Exactly solvable pieces for the mixed-spin (1/2, 2) Heisenberg model on the two-sublattice square lattice

Spins 1/2 (A sites) and 2 (B sites) sit on the infinite square lattice. Its 2D cell has two sites (A, B), and B(1,0) is B shifted by (1,0) cells. Each cell's four bonds are equivalent, with J = 1: A–B, A–B(1,0), A–B(0,1), A–B(1,1).
H = Σ J Sᵢ·Sⱼ counts each bond once, with ħ = 1. Bound the ground-state energy per site, e.

Decimal bounds are rounded outwards (lower ones down, upper ones up). Gaps and percentages come from the printed numbers.

Let c be the mean of ⟨S·S⟩ over the bonds. There are 2 bonds per site, so e = 2c. An operator inequality on a small piece, averaged over its symmetry copies, constrains c in any state. Minimizing e under such constraints gives a lower bound. A piece's sites are numbered as listed, and a sum of spins shares its letter with its quantum number.

Single bonds allow −3/2 ≤ c ≤ 1 for spins 1/2 and 2, so e ≥ −3, with the optimum c = −3/2.

Stars.
(a) On the four-arm star {A, B, B(1,0), B(0,1), B(1,1)}, K = S₂+S₃+S₄+S₅ and T = S₁+K give S₁·K = (1/2)T(T+1) − (1/2)K(K+1) − 3/8, with minimum −9/2 at (K, T) = (8, 15/2) (next −4 at (7, 13/2), then −7/2 at (6, 11/2)). Its four bonds give 4c ≥ −9/2, which the last optimum's −6 violates.
By (a), e = (1/2)(4c) ≥ −9/4, now at c = −9/8.

Complete multipartite pieces.
(b) On the square {A, A(1,0), B(1,0), B(1,1)} (opposite corners first), K = S₁+S₂, L = S₃+S₄ and T = K+L give K·L = (1/2)T(T+1) − (1/2)L(L+1) − (1/2)K(K+1), with minimum −5 at (K, L, T) = (1, 4, 3) (next −4 at (1, 3, 2)). Its four bonds give 4c ≥ −5, which the last optimum's −9/2 satisfies.
They gain nothing, as c = −9/8 still satisfies the one inequality kept for these pieces.

Trial states give upper bounds.
Put B down and A up in every cell. Then 4 of 4 bonds are antiparallel, so c = −1 and e ≤ −2.
On each antiparallel bond, with i up and j down, now apply exp(−2iθ SˣᵢSʸⱼ), and write s = sin θ, u = cos θ. These gates commute, and a partner of spin S shortens a site's mean spin by u^(2S). Summing 2S over a site's partners gives m = 16 (A) and 4 (B). With g = uᵐ⁻¹, a gated bond's ⟨S·S⟩ is multiplied by gᵢgⱼ + s(gᵢ + gⱼ):
  c = −u¹⁸ − su³ − su¹⁵
At s = 0.1, c ≈ −1.10476 and e ≤ −2.2095.

Each row keeps the pieces above it, except in the last column. Gaps run from the exact fractions above to the −2.2095 of the gated state, relative to its magnitude.
pieces added | inequalities kept for these pieces (the strongest for each left side) | e ≥ | gap | e ≥ from these and single bonds
single bonds | 2 | −3.0000 | 36% | −3.0000
stars | 1 | −2.2500 | 1.8% | −2.2500
complete multipartite pieces | 1 | −2.2500 | 1.8% | −2.5000
The last column also rests on:
  for complete multipartite pieces, e = (1/2)(4c) ≥ −5/2

So −2.2500 ≤ e ≤ −2.2095.